Weighted clusters for the transverse-field Ising ferromagnet on a 1/3-depleted simple cubic lattice, J = (−1, −1, −1), h = 3.5

Spins 1/2 with Pauli matrices X, Y, Z sit on an infinite simple cubic lattice with 1/3 of its sites removed. Its 3D cell has four sites (A, B1, B2, C), and B1(−1,0,0) is B1 shifted by (−1,0,0) cells. Each cell's seven bonds form three symmetry classes:
class 1, J₁ = −1: A–B1, A–B1(−1,0,0), A–B2, A–B2(−1,0,0) (making one-dimensional strands)
class 2, J₂ = −1: B1–B2(0,−1,0) (making dimers)
class 3, J₃ = −1: B1–C, B2–C(0,0,1) (making three-site paths)
H = Σ J ZᵢZⱼ − h Σ Xᵢ counts each bond once, with h = 3.5. Bound the ground-state energy per site, e.

Bounds are rounded outwards (lower ones down, upper ones up). Unless stated otherwise, gaps and percentages come from the printed numbers.

Let z₁, z₂, z₃ be the means of ⟨ZZ⟩ over each class and x(A), x(B), x(C) those of ⟨X⟩ over each letter's sites. Then e = −z₁ − 0.25 z₂ − 0.5 z₃ − 0.875 x(A) − 1.75 x(B) − 0.875 x(C). A site's X term anticommutes with its half of its bonds, of norm 2 at an A site, 2 at a B site and 1 at a C site. Their squares add, so e ≥ −(1/4)√(3.5² + 2²) − (1/2)√(3.5² + 2²) − (1/4)√(3.5² + 1²) ≥ −3.9334.

Any state bounds e from above. These repeat a unit along the given cell vectors, perhaps with commuting or disjoint gates on top, so that interval arithmetic can evaluate them on the infinite lattice.
optimized unit | repeated by | e ≤
four unentangled spins | (1,0,0) (0,1,0) (0,0,1) | −3.5047
four spins with 7 commuting gates exp(−iθSᶻSᶻ), one a bond, in local axes | (1,0,0) (0,1,0) (0,0,1) | −3.6196
one 16-site cluster | (2,−1,0) (0,1,1) (0,1,−1) | −3.5869
one 16-site cluster joined by one 4-site and four 3-site gates | (2,−1,0) (0,1,1) (0,1,−1) | −3.6265

For Anderson's cluster bound, spread one cell's total couplings, −4 for z₁, −1 for z₂, −2 for z₃, −3.5 for x(A), −7 for x(B) and −3.5 for x(C), over the matching terms in a cluster, to make an operator W. Averaged over its symmetry copies, ⟨W⟩ = 4e in the ground state, so e ≥ λ/4 for its lowest eigenvalue λ. The weights can be tuned, and other terms added with weights that cancel over equivalent places, since neither changes that average. These are five of 36 clusters tried with tuned weights, each the best trade-off of bound and simplicity in its size range, except IV, picked as a weaker contrast:
I, B1 with its four neighbours and one further site: B1, B2(0,−1,0), C, A, A(1,0,0), B2
II, B1 with its four neighbours and three further sites: B1, B2(0,−1,0), C, A, A(1,0,0), B2, B2(1,0,0), B2(−1,0,0)
III, B1 with its four neighbours and six further sites: B1, B2(0,−1,0), C, A, A(1,0,0), B2, B2(0,0,−1), B1(1,0,0), B1(−1,0,0), B2(1,0,0), B2(−1,0,0)
IV, C with its two neighbours and eight further sites: C, B1, B2(0,0,−1), B2(0,−1,0), B1(0,1,−1), A, A(1,0,0), A(0,0,−1), A(1,0,−1), B2, B1(0,0,−1)
V, B1 with its four neighbours and eight further sites: B1, B2(0,−1,0), C, A, A(1,0,0), B2, B2(0,0,−1), A(0,−1,0), A(1,−1,0), B1(1,0,0), B1(−1,0,0), B2(1,0,0), B2(−1,0,0)

The table has certified lower bounds on e, with the number of free weights in brackets. The gap is from a row's best bound to the best trial state's energy, relative to that energy's magnitude, 3.6265.
cluster | sites | bonds by class | equal weights | tuned weights | added pair terms | added three-site terms | gap | seconds
I | 6 | 4+1+1 | −3.7508 | −3.6869 (3) | −3.6868 (5) | −3.6868 (12) | 1.7% | 0.2
II | 8 | 6+1+1 | −3.7612 | −3.6729 (5) | −3.6714 (9) | −3.6714 (20) | 1.2% | 0.3
III | 11 | 8+1+2 | −3.7339 | −3.6502 (9) | −3.6447 (32) | not run | 0.50% | 3
IV | 11 | 8+2+2 | −3.7191 | −3.6703 (3) | −3.6700 (5) | −3.6700 (12) | 1.2% | 2
V | 13 | 10+1+2 | −3.7575 | −3.6476 (11) | −3.6389 (48) | not run | 0.34% | 32
On V, tuned weights close 84% of the gap from −3.7575 and added pair terms 6.6%.

Number the sites of III from 1 to 11. Each row's terms share its weight evenly.
for | terms | equal weight | mean in a ground state of that W | tuned weight
z₁ | 1–4, 1–5 | −1 | 0.262 | −2.5
z₁ | 4–6, 5–6 | −1 | 0.241 | −0.5
z₁ | 4–9, 5–8 | −1 | 0.215 | −0.5
z₁ | 4–11, 5–10 | −1 | 0.215 | −0.5
z₂ | 1–2 | −1 | 0.527 | −1
z₃ | 1–3 | −1 | 0.262 | −1.5
z₃ | 3–7 | −1 | 0.251 | −0.5
x(A) | 4, 5 | −3.5 | 0.910 | −3.5
x(B) | 1 | −0.875 | 0.773 | −5.9
x(B) | 2 | −0.875 | 0.846 | −0.4
x(B) | 6 | −0.875 | 0.938 | −0.3
x(B) | 7 | −0.875 | 0.960 | 0
x(B) | 8, 9 | −1.75 | 0.974 | −0.2
x(B) | 10, 11 | −1.75 | 0.974 | −0.2
x(C) | 3 | −3.5 | 0.941 | −3.5
Equal weights let x(B) be 0.773 on site 1 but 0.974 on the equivalent site 10. Tuning gives these two terms the weights −5.9 and −0.10, and both means become 0.934 in a mixture of the tuned W's lowest states. With these rounded weights, interval Cholesky factorization proves W ≥ −14.6020, so e ≥ −3.6505. The table's −3.6502 comes from a separate certificate, with the weights tuned to seven decimals.

That optimum still tells apart operators that the lattice makes equivalent. Added terms equalize the sets (a), (b) and (c) in turn, each the best of up to four tried, using three of the 23 further free weights.
set | added terms | mean just before its turn | weight
(a) | Z₁Z₆ | 0.111 | −0.09
(a) | Z₈Z₁₀, Z₉Z₁₁ | 0.248 | 0.09
(b) | Z₁Z₈, Z₁Z₉ | 0.095 | −0.1
(b) | Z₆Z₁₀, Z₆Z₁₁ | 0.174 | 0.1
(c) | Z₁Z₁₀, Z₁Z₁₁ | 0.091 | −0.1
(c) | Z₆Z₈, Z₆Z₉ | 0.199 | 0.1
The 15 earlier weights are now −2.44, −0.48, −0.54, −0.54, −1, −1.46, −0.54, −3.5, −6.3, −0.45, −0.01, −0.1, −0.07, −0.07, −3.5. With this rounding, W ≥ −14.5813, so e ≥ −3.6454, a gain of 0.0051. With unrounded weights, the three steps bring 39%, 21% and 40% of the gain. The table's −3.6447 comes from a separate certificate, with all 32 free weights tuned to seven decimals.

The best lower bound is the table's entry for V with added pair terms, whose certificate isn't printed. So −3.6389 ≤ e ≤ −3.6265, which is 0.1218 to 0.1342 below the unentangled state's −3.5047. Quantum Monte Carlo on 768 sites at temperature 1/10 gives an uncertified −3.6294 ± 0.0009.
uncertified mean | optimum of cluster V | best trial state | difference × coefficient in e
z₁ | 0.1882 | 0.1498 | 0.0384
z₂ | 0.1874 | 0.1430 | 0.0111
z₃ | 0.1714 | 0.1411 | 0.0152
x(A) | 0.9387 | 0.9562 | −0.0153
x(B) | 0.9414 | 0.9580 | −0.0291
x(C) | 0.9708 | 0.9796 | −0.0077
The last column adds up to 0.0126, which differs from cluster V's gap of 0.0124 owing to rounding.

Retuning cluster III, without added terms, at other values of h gives these bounds, beside some of its uncertified means:
h | e ≥ | x(A) | x(B) | x(C)
0.5 | −1.7891 | 0.13 | 0.13 | 0.25
1.5 | −2.1019 | 0.40 | 0.42 | 0.65
2.5 | −2.7534 | 0.78 | 0.80 | 0.90
4.5 | −4.6090 | 0.97 | 0.97 | 0.98
5.5 | −5.5863 | 0.98 | 0.98 | 0.99
7.5 | −7.5613 | 0.99 | 0.99 | 1.00
Used as a trial state at another h, the original ground state has energy e + (−0.25 x(A) − 0.5 x(B) − 0.25 x(C))(h − 3.5), which can't be below that row's bound. Since e ≤ −3.6265, h = 5.5 gives 0.25 x(A) + 0.5 x(B) + 0.25 x(C) ≤ (−5.5863 + 3.6265)/(−2) ≤ 0.980 and h = 2.5 gives 0.25 x(A) + 0.5 x(B) + 0.25 x(C) ≥ (−2.7534 + 3.6265)/1 ≥ 0.873.